The quadrupole moment Θ_xx of HAlCl from energy bounds alone

HAlCl lies in the yz plane, with z pointing from Al to Cl and H on the +y side. It has Al–H = 1.61 Å, Al–Cl = 2.13 Å and ∠HAlCl = 116°. Ĥ is the Coulomb Hamiltonian of 9 electrons (22 more are frozen) in 8 orbitals: 10a′² 11a′² 3a″² 12a′² 13a′¹ of Hartree–Fock (ROHF) in cc-pVDZ, and the 3 virtual combinations closest to the STO-3G space. Its rounded integrals define a finite-basis problem, not the continuum one. Energies are in mEh, with totals counted from E(ROHF) = −702.036 Eh. The spin-averaged Fock levels are 10a′ −563 (50% on Cl), 11a′ −479 (54% on Cl), 3a″ −461 (96% on Cl), 12a′ −452 (75% on Cl), 13a′ −142 (88% on Al), 4a″ 171 (96% on Al), 14a′ 347 (76% on Al) and 15a′ 467 (68% on Al). Percentages are uncertified weights of orbitals on atoms and, below, of vectors in excitations i → a of the ROHF determinant (only the largest are listed).

ψ is the lowest of 1204 ²A′ states (in Cs), and A is the quadrupole moment Θ_xx, ½Σq(3x² − r²) over all charges q, about the centre of nuclear charge (in ea₀²). Operators are projected on these states. Enclose ⟨A⟩ in ψ from the concavity of the lowest energy of Ĥ + λA, using a sharp floor under the second level and these trial states, found anew at each λ in fixed orbitals: configuration interaction truncated by excitation rank. Bounds are rounded outwards. Widths are taken from the printed bounds; other table entries, intermediate steps and diagnostics use unrounded values.

As exceptions, the worked example's bounds on ⟨A⟩, its δ, each λ* and ratios quoted in the text come from the printed numbers. The Ritz bound U is rounded up, and Temple's L down.

Shell by shell, ROHF gives −25.992 (nuclei and frozen electrons) + 2×3.646 (10a′) + 2×4.637 (11a′) − 2×0.254 (3a″) + 2×3.948 (12a′) + 5.484 (13a′) ≈ 3.45. A's spectrum lies between A₋ = −18.2 and A₊ = 22.7. With ψ as a trial state, the lowest ²A′ level of Ĥ + λ(A − 3.4) obeys E₀(λ) ≤ E₀(0) + λ(⟨A⟩ − 3.4). So ⟨A⟩ is enclosed by a Ritz bound U ≥ E₀(0) and Temple's L = E − σ²/(β − E) ≤ E₀(±λ), where E and σ are a trial state's mean energy and spread. β is the second level (at λ = 0, 58% 12a′ → 13a′) rounded down, and is proved by an untimed Cholesky factorization after lifting the lowest state. λ is in mEh per ea₀².

CISD (148 functions) has U = −22.44. At λ = 10, L = −29.090 − 37.559²/(181 + 29.090) ≈ −35.81, so ⟨A⟩ ≥ 3.4 + (−35.81 + 22.44)/10 ≈ 2.0. At λ = −10, L = −24.558 − 39.298²/(192 + 24.558) ≈ −31.69, so ⟨A⟩ ≤ 3.4 + (−22.44 + 31.69)/10 ≈ 4.4.
λ | E | σ | β | L | ⟨A⟩
−50 | −107.83 | 52.4 | 3 | −132.60 | ≤ 5.7
−20 | −34.79 | 43.8 | 164 | −44.44 | ≤ 4.5
−10 | −24.56 | 39.3 | 192 | −31.69 | ≤ 4.4
−5 | −22.45 | 37.5 | 196 | −28.90 | ≤ 4.7
−2 | −22.19 | 36.8 | 195 | −28.43 | ≤ 6.4
0 | −22.44 | 36.5 | 194 | −28.60 | –
2 | −23.05 | 36.4 | 192 | −29.20 | ≥ 0.0
5 | −24.63 | 36.5 | 189 | −30.86 | ≥ 1.7
10 | −29.09 | 37.6 | 181 | −35.81 | ≥ 2.0
20 | −45.20 | 42.5 | 157 | −54.16 | ≥ 1.8
50 | −159.00 | 64.6 | −63 | −202.54 | ≥ −0.3

Summed over excited states, the uncertified curvature −E₀″(0) is χ = 2×0.807²/218 (58% 12a′ → 13a′) + 2×1.32²/538 (62% 11a′ → 14a′) + 2×2.18²/549 (56% 11a′ → 14a′) + 2×2.52²/684 (27% 12a′ → 15a′) + … ≈ 0.0893. If the uncertainty δ = U − L(0) = 6.16 and χ stayed constant, ±λ would give a width of 2δ/λ + χλ, which is least, 2.1, at λ* = √(12.32/0.0893) ≈ 12. Of the actual 2.4, rounding aside, about 54% comes from the errors of L, 40% from curvature and the rest from the error of U.

For each trial space, trying round λ in a range set by λ*, the excitation gap and A's spread, and with the width in units of 0.262, the distance from ROHF's 3.446 to the uncertified true 3.184:
trial | dimension | ms each | δ | λ* | best λ tried | lower | upper | width
ROHF | 1 | <0.1 | 130 | 54 | ±20 | −9 | 15 | 92
CIS | 20 | 0.2 | 120 | 52 | 20, −50 | −5 | 9 | 53
CISD | 148 | 0.8 | 6.2 | 12 | ±10 | 2.0 | 4.4 | 9.2
CISDT | 504 | 10 | 1.6 | 6.0 | ±5 | 2.6 | 3.7 | 4.2
CISDTQ | 936 | 71 | 0.071 | 1.3 | ±1 | 3.06 | 3.30 | 0.92
CISDTQ5 | 1154 | 130 | 0.00027 | 0.078 | ±0.1 | 3.176 | 3.191 | 0.057

From CISD to CISDTQ5, δ shrinks 23000-fold and the width 160-fold. The ROHF value, 3.4457, is first excluded by CISDTQ, and CISDTQ5 proves that correlation in this space lowers ⟨A⟩ by 0.254 to 0.270 ea₀². ⟨A⟩ is positive, as CISD is the first to prove. Of the uncertified shift, −0.262, changes of occupation (chiefly 10a′ −0.016, 11a′ −0.013, 4a″ +0.011, 14a′ +0.014 and 15a′ +0.017) supply −0.018. The other −0.244 is off-diagonal, A_pq times the density matrix, with its largest terms from 10a′–14a′ (2×2.16×(−0.0179) ≈ −0.077), 13a′–15a′ (2×1.75×0.0141 ≈ 0.049) and 10a′–13a′ (2×0.705×(−0.0252) ≈ −0.036).

Varying ∠HAlCl, with new orbitals but λ kept near its best value above, CISDTQ5 gives:
∠HAlCl | ROHF value | β − U | δ | λ | lower | upper
90° | 2.7 | 167 | 0.00035 | ±0.1 | 2.529 | 2.542
116° | 3.45 | 217 | 0.00027 | ±0.1 | 3.176 | 3.191
120° | 3.54 | 223 | 0.00026 | ±0.1 | 3.258 | 3.273
140° | 3.87 | 232 | 0.00027 | ±0.05 | 3.517 | 3.535
160° | 3.86 | 173 | 0.00039 | ±0.1 | 3.428 | 3.451

So ⟨A⟩ is higher at 140° than at any other value shown.